Flux 0 or π in the spinless t–V model on a chain with triangles, four-rings and four sites per cell

Spinless fermions move on an infinite one-dimensional lattice with sites A, B, C and D in each cell. Each cell's bonds, with the far end's cell offset in brackets, are of five types:
  α: A–B, A–D
  β: A–C
  γ: B–D
  δ: A–A(1)
  ζ: B–D(1), D–B(1)
Coordination numbers are 5 for A, 4 for B and D, and 1 for C.

  H = Σ_bonds [−t T_ij + V n_i n_j],

with T_ij = c†_i c_j + h.c. and n_i = c†_i c_i. Here t = 1 and V = 0.5. In a second model t has the opposite sign on A–D and B–D, in every cell. Which has the lower ground-state energy per site e, at n = 1/8, 1/4, 1/2, 5/8 and 3/4 fermions per site?

Bounds are rounded outwards (lower ones down, upper ones up). Gaps come from the printed numbers.

Only the product of signs around a ring matters. The mean diagonal element of the k-th power of the matrix −t_ij sums closed walks of k steps. For k = 2 to 6 it is 3.5, −1.5, 31.5, −40 and 363.5 in the first model, and 3.5, −1.5, 23.5, −20 and 183.5 in the second, so rings of four sites tell them apart.

Lower bounds come from Anderson's argument. In a symmetry-averaged state equivalent terms have equal means, so one cell of H − μ Σ n_i has the same mean as any cluster operator h with the same total coefficient for each type of term. That mean is at least the lowest level of h over all particle numbers. The equivalent sites are B ~ D. In the second model the symmetries may change signs of c, so within a type a hopping on a reversed bond counts with a minus sign. The coefficients are optimized on the sites A0 B0 C0 D0 A1 B1, and then on B0 D0 A1 B1 D1 A2 B2 C2 D2 A3 B3 D3 B4, in 4 s a point. Sites are named by position, so B1 is site B of cell 1. Upper bounds are from matrix-product states of bond dimension up to 56. The gap between the two is given relative to the energy that the upper bound gains over uncorrelated sites, filled at random.

For the first model at n = 1/2, with sites numbered from 1 as listed, the coefficients on six sites, at μ = 0.74, round to
  h = −0.56 T_12 − T_14 − 0.44 T_56 − T_13 − T_24 − T_15 − 2 T_46 + 0.46 n_1 n_2 + 0.65 n_1 n_4 − 0.11 n_5 n_6 + 0.5 n_1 n_3 + 0.5 n_2 n_4 + 0.5 n_1 n_5 + n_4 n_6 − 0.88 n_1 + 0.14 n_5 − 0.36 n_2 − 0.85 n_4 − 0.27 n_6 − 0.74 n_3.
With 0, 1, 2, … fermions the lowest levels are about 0.00, −3.40, −4.881, −4.883, −4.881, −3.01, 0.54. The proved minimum gives e ≥ [−4.8833 + 0.74 × 2]/4 ≥ −0.851.

For the second, the coefficients on six sites, at μ = 0.34, round to
  h = −0.58 T_12 + 1.52 T_14 + 0.1 T_56 − T_13 + T_24 − T_15 − 2 T_46 + 0.42 n_1 n_2 + 0.47 n_1 n_4 + 0.11 n_5 n_6 + 0.5 n_1 n_3 + 0.5 n_2 n_4 + 0.5 n_1 n_5 + n_4 n_6 − 0.21 n_1 − 0.13 n_5 − 0.53 n_2 − 0.25 n_4 + 0.1 n_6 − 0.34 n_3.
The levels are about 0.00, −3.22, −4.224, −4.228, −4.228, −2.12, 2.14. The proved minimum gives e ≥ [−4.2282 + 0.34 × 2]/4 ≥ −0.888. A separate certificate, not shown, has less rounded coefficients, and its own minimum over all particle numbers gives −0.887.

The table's other lower bounds, including all those on 13 sites, come from separate certificates that are not shown. Unless stated otherwise, what follows uses the better lower bound in each row.
n | model | lower bound, 6 sites | lower bound, 13 sites | upper bound | uncorrelated sites | gap
1/8 | first | −0.511 | −0.439 | −0.417 | 0.014 | 5.1%
1/8 | second | −0.425 | −0.384 | −0.367 | 0.014 | 4.5%
1/4 | first | −0.743 | −0.600 | −0.559 | 0.055 | 6.7%
1/4 | second | −0.773 | −0.655 | −0.630 | 0.055 | 3.6%
1/2 | first | −0.851 | −0.639 | −0.599 | 0.219 | 4.9%
1/2 | second | −0.887 | −0.668 | −0.633 | 0.219 | 4.1%
5/8 | first | −0.731 | −0.512 | −0.456 | 0.342 | 7.0%
5/8 | second | −0.796 | −0.560 | −0.520 | 0.342 | 4.6%
3/4 | first | −0.410 | −0.253 | −0.210 | 0.492 | 6.1%
3/4 | second | −0.371 | −0.221 | −0.172 | 0.492 | 7.4%

The second energy minus the first lies, at
  n = 1/8: between −0.384 + 0.417 = 0.033 and −0.367 + 0.439 = 0.072, so the first model is lower.
  n = 1/4: between −0.655 + 0.559 = −0.096 and −0.630 + 0.600 = −0.03, so the second model is lower.
  n = 1/2: between −0.668 + 0.599 = −0.069 and −0.633 + 0.639 = 0.006, so these bounds do not decide. The trial energies differ by −0.034.
  n = 5/8: between −0.560 + 0.456 = −0.104 and −0.520 + 0.512 = −0.008, so the second model is lower.
  n = 3/4: between −0.221 + 0.210 = −0.011 and −0.172 + 0.253 = 0.081, so these bounds do not decide. The trial energies differ by 0.038.
The 6-site bounds decide none of these. By continuity the two energies cross between n = 1/8 and 1/4.